Gap between bands −2 and −1 in the continuum model of graphene twisted by 1.25°, with a sublattice mass

Write wave vectors in the basis of two unit moiré reciprocal vectors, the second 60° anticlockwise of the first, so that G has integer entries and K = (1/3, 1/3). In one valley and in meV, layer 1 has 375 σ·p + 15 σz with p = k + G + K, and layer 2 has 375 σ·p + 15 σz with p = k + G − K. Tunnelling from 2 to 1 is T = Σ (90 + 120 σ·n) exp(iq·r), over q = (−1/3, −1/3), (2/3, −1/3), (−1/3, 2/3), where n is q's direction turned anticlockwise by 90°. Number the bands in order as …, −1, 1, …, continuing from the bare cones. Bound Δ = min E₋₁(k) − max E₋₂(k).

Bounds, including those on ‖W‖ and |k| below, are rounded outwards (lower ones down, upper ones up). Percentages and bounds on Δ come from the printed numbers.

T is 90 times one sum of three phases on its diagonal, and 120 times two others off it, and the three sums' squared sizes add up to 9. So W, which is all of H but the kinetic term, has ‖W‖ ≤ 3√(90² + 120²) + 15 ≤ 465.

H has no lowest level, so a truncated matrix A gives no bound by itself. In the window |E| < 150, and for |k| ≤ 0.578, an omitted wave keeps a margin d = 375(|G ± K| − 0.578) − 465 − 150. If every d is positive, the omitted block of H − E has an inverse between ±1/d, even while W is being switched on. So by the Schur complement, with N states kept, bands −2 and −1 lie between levels N/2 − 1 and N/2 of A − R and the same levels of A + R, where R = Σ W|p⟩⟨p|W/d over the omitted states. A bound counts only if it falls inside the window. Where a coarse search puts the edges:

states | least d | E₋₂ at Γ, in A | certified | E₋₁ at Γ, in A | certified
24 | 375(√(7/3) − 0.578) − 615 ≈ −259 | −47.11 | no bound | −14.17 | no bound
48 | 375(√(13/3) − 0.578) − 615 ≈ −51 | −45.41 | no bound | −13.31 | no bound
108 | 375(√(25/3) − 0.578) − 615 ≈ 251 | −45.339 | [−45.369, −45.309] | −13.309 | [−13.341, −13.276]
168 | 375(√(37/3) − 0.578) − 615 ≈ 485 | −45.339 | [−45.340, −45.338] | −13.309 | [−13.310, −13.308]

In A, E₋₂ is too low with 24 or 48 states, and E₋₁ is too low with 24 states. Threefold rotations leave 1/3 of the zone, a polygon with corners Γ = (0, 0), M′ = (1/2, −1/2), M = (0, 1/2), K′ = (2/3, −1/3) and K = (1/3, 1/3).

k | bare cones | E₋₂ | E₋₁
Γ | −217, −217 | [−45.4, −45.3] | [−13.4, −13.3]
M′ | −108, −108 | [−120.6, −120.5] | [−6.0, −5.9]
K | −217, 0 | [−118.3, −118.1] | [−5.7, −5.6]
K′ | −217, 0 | [−118.3, −118.1] | [−5.7, −5.6]

A is affine in k. On a triangle, the top Ritz value of A + R in the centre's states up to band −2 is convex, and so greatest at a corner. Six triangles give E₋₂ ≤ −11.5:

corners | top Ritz value there
Γ, M, (1/6, 1/6) | −13.1, −115.2, −79.1
Γ, (1/3, −1/6), K | −11.5, −56.0, −100.0
Γ, M′, (1/3, −1/6) | −13.1, −115.2, −79.1
(1/6, 1/6), M, K | −82.1, −114.8, −110.6
(1/3, −1/6), M′, K′ | −82.1, −114.8, −110.6
(1/3, −1/6), K′, K | −72.2, −100.6, −83.5

For E₋₁, add to A − R a large multiple of the projector on the centre's states up to band −2. By its rank, the least eigenvalue is still at most the level that bounds E₋₁. That is concave, and so least at a corner. Six triangles give E₋₁ ≥ −38.0, as the worst cell keeps the better bound that the same test gave on a larger cell, from which it was cut:

corners | least eigenvalue there | bound kept from a larger cell
Γ, M, (1/6, 1/6) | −34.6, −18.6, −9.8 | –
Γ, (1/3, −1/6), K | −32.8, −25.1, −31.5 | –
Γ, M′, (1/3, −1/6) | −34.6, −18.6, −9.8 | –
(1/6, 1/6), M, K | −11.6, −12.8, −12.3 | –
(1/3, −1/6), M′, K′ | −11.6, −12.8, −12.3 | –
(1/3, −1/6), K′, K | −15.9, −22.1, −38.1 | −38.0 on Γ, K′, K

Conversely, E₋₂ ≥ −44.424 at (3/64, 0), found by the bisection below, and E₋₁ ≤ −13.308 at Γ, so Δ ≤ 31.116. The slack is the distance to that, as a share of its size. Now bisect the worst cell repeatedly, each half keeping its parent's bound if that is better.

triangles | max E₋₂ ≤ | min E₋₁ ≥ | Δ ≥ | slack | time
6 + 6 | −11.5 | −38.0 | −26.5 | 185% | 0.6 s
24 + 24 | −43.1 | −17.8 | 25.3 | 19% | 2.7 s
100 + 100 | −44.401 | −13.312 | 31.089 | 0.087% | 11 s

So 31.089 ≤ Δ ≤ 31.116 meV. Discarding the cells whose bounds rule them out puts the maximum within 0.057 of (3/64, 0) and the minimum within 0.037 of Γ, up to symmetry.